A Delsarte–Yudin test of orthogonal simplices with 4, 5 and 6 vertices as a ground state of −r on S¹¹

N = 15 classical particles lie on the unit sphere in ℝ¹², and r is the chord between two. The energy E sums −r over all 105 pairs, and E₀ is its minimum. The candidate is the vertices of regular simplices of 4, 5 and 6 points, centred at 0 in mutually orthogonal subspaces.

Bounds are rounded outwards (lower ones down, upper ones up). Unlike other decimals, differences from a bound (also as percentages) use its printed value.

The simplices contain 6 pairs with inner product −1/3, 10 pairs with inner product −1/4 and 15 pairs with inner product −1/5, and the other 74 pairs are orthogonal.

With t = x·y = 1 − r²/2, a pair has f(t) = −(2 − 2t)^(1/2). The zonal polynomials of S¹¹ are P₁ = t, P₂ = (12t² − 1)/11, P₃ = (14t³ − 3t)/11, … Decimals are calculated from unrounded values, and then rounded.
t | partners n (mean) | f | P₂ | P₃
−1/3 | 4/5 | −1.6329932 | 1/33 | 13/297
−1/4 | 4/3 | −1.5811388 | −1/44 | 17/352
−1/5 | 2 | −1.5491933 | −13/275 | 61/1375
0 | 148/15 | −1.4142136 | −1/11 | 0
So E/N = ½ Σ n f = −10.23327. The candidate's structure factors S_k = 1 + Σ n P_k are S₁ = 0, S₂ = 2/825, S₃ = 352877/297000, so it's a 1-design. Any configuration's S_k are sums of squares, and for h = Σ c_k P_k,
2E/N = 15c₀ − h(1) + Σ n (f − h) + Σ_(k≥1) c_k S_k.
A bound needs h ≤ f and c₁, c₂, … ≥ 0.

Interpolating f at its own −1/3, −1/3, −1/4, −1/4, −1/5, −1/5, 0, 0 gives Newton coefficients −1.6329932, 0.61237244, 0.11855455, 0.046656752, 0.023765077, 0.013659498, 0.0097170334, 0.0073418562, and h = −1.3983848 + 0.72866224 P₁ + 0.18393001 P₂ + 0.086955139 P₃ + 0.045161178 P₄ + 0.021515926 P₅ + 0.0079019695 P₆ + 0.0019884194 P₇. It proves E₀/N ≥ −10.32676, and misses the candidate by (c₂S₂ + c₃S₃ + c₄S₄ + c₅S₅ + c₆S₆ + c₇S₇)/2 ≈ 0.0935.

In an ideal 2-design, the 14 partners would have Σt = −1, Σt² = 1/4. Radau quadrature puts them at −1 and the root of 52t + 3, with weights 0.2, 13.8. The divided differences of f at −1, −3/52, −3/52 are
order 0: −2, −1.4544362, −1.4544362
order 1: 0.57896568, 0.68755165
order 2: 0.11523409
Newton's products expand as
t + 1 = 1 + P₁
(t + 1)(t + 3/52) = 11/78 + (55/52) P₁ + (11/12) P₂
So h = −1.4047834 + 0.70084789 P₁ + 0.10563125 P₂. The slack f − h = (t + 1)(t + 3/52)² f⁽³⁾(ξ)/6 is nonnegative, like every derivative of f. Hence E₀/N ≥ (15c₀ − h(1))/2 ≈ (15 × (−1.4047834) − (−0.598304))/2, and
−10.23673 ≤ E₀/N ≤ −10.23327.

These bounds differ by 0.00346, which is 0.78% of the 0.445 saved over random positions. Of the slack, 25.5% comes from t = −1/3, 24.3% from t = −1/4, 21.8% from t = −1/5, 24.7% from t = 0 and 3.7% from S₂. The candidate is not a ground state: numerical descent reaches a verified E/N ≤ −10.233345, which is below the candidate's E/N by 7.5×10⁻⁵, or 2.2% of the gap. So −10.23673 ≤ E₀/N ≤ −10.233345.

Lower degrees give −10.247 (degree 1, contacts at −0.071).